A Delsarte–Yudin test of the axes through a cyclic code of length 17 and dimension 8 over GF(2) as a ground state of 1/r on ℝP¹⁶

N = 256 undirected axes in ℝ¹⁷ act as classical particles. Two at an angle θ have the distance r = sin θ. The energy E sums 1/r over all 32640 pairs, and E₀ is its minimum. The candidate is the axes through the sequences of length 17 over GF(2) that obey the linear recurrence with characteristic polynomial z⁸ + z⁵ + z⁴ + z³ + 1, with each symbol replaced by ±1 and the whole vector normalized.

Bounds are rounded outwards (lower ones down, upper ones up). Unlike other decimals, differences from a bound (also as percentages) use its printed value.

Words that differ in w places have the inner product 1 − (2/17)w. The code is linear, and listing it gives each word's partners as 68 at w = 6, 85 at w = 8, 68 at w = 10, 34 at w = 12. For axes these inner products are squared.

With t = cos²θ, a pair has f(t) = 1/(1 − t)^(1/2). The zonal polynomials of ℝP¹⁶ are P₁ = (17t − 1)/16, P₂ = (133t² − 38t + 1)/96, P₃ = (805t³ − 483t² + 63t − 1)/384, … Decimals are calculated from unrounded values, and then rounded.
t | partners n | f | P₁ | P₂ | P₃
1/289 | 85 | 1.0017346 | −1/17 | 757/83521 | −0.0020514
9/289 | 68 | 1.0159443 | −1/34 | −142/250563 | 0.0013485
25/289 | 68 | 1.0462777 | 1/34 | −1124/83521 | 0.0035327
49/289 | 34 | 1.0973453 | 2/17 | −1409/83521 | −0.00072816
So E/N = ½ Σ n f = 131.34414. The candidate's structure factors S_k = 1 + Σ n P_k are S₁ = 0, S₂ = 3584/14739, S₃ = 1.1328, so it's a 1-design. Any configuration's S_k are sums of squares, and for h = Σ c_k P_k,
2E/N = 256c₀ − h(1) + Σ n (f − h) + Σ_(k≥1) c_k S_k.
A bound needs h ≤ f and c₁, c₂, … ≥ 0.

Interpolating f at its own 1/289, 1/289, 9/289, 9/289, 25/289, 25/289, 49/289, 49/289 gives Newton coefficients 1.0017346, 0.50260643, 0.38723808, 0.33228748, 0.31592298, 0.30972515, 0.33821669, 0.37517261, and h = 1.0338652 + 0.61347782 P₁ + 0.52066517 P₂ + 0.4540833 P₃ + 0.35102136 P₄ + 0.20647775 P₅ + 0.077482172 P₆ + 0.013521568 P₇. It proves E₀/N ≥ 130.6994, and misses the candidate by (c₂S₂ + c₃S₃ + c₄S₄ + c₅S₅ + c₆S₆ + c₇S₇)/2 ≈ 0.645.

In an ideal 2-design, the 255 partners would have Σt = 239/17, Σt² = 445/323. Radau quadrature puts them at 0 and the root of 4541t − 445, that is at 0, 0.098, with weights 111.54, 143.46. Let h touch f nearby. The divided differences of f at 0, 1/10, 1/10 are
order 0: 1, 1.0540926, 1.0540926
order 1: 0.54092553, 0.58560697
order 2: 0.4468144
Newton's products expand as
t = 1/17 + (16/17) P₁
t(t − 1/10) = 11/3230 + (104/595) P₁ + (96/133) P₂
So h = 1.0333408 + 0.58720504 P₁ + 0.32251265 P₂. The slack f − h = t(t − 1/10)² f⁽³⁾(ξ)/6 is nonnegative, like every derivative of f. Hence E₀/N ≥ (256c₀ − h(1))/2 ≈ (256 × 1.0333408 − 1.9430585)/2, and
131.2960 ≤ E₀/N ≤ 131.3442.

These bounds differ by 0.0482, which is 10% of the 0.474 saved over random positions. Of the slack, 1.1% comes from t = 1/289, 4.0% from t = 9/289, 0.5% from t = 25/289, 12.8% from t = 49/289 and 81.6% from S₂.

Lower degrees give 131.16 (degree 1, contacts at 0.055).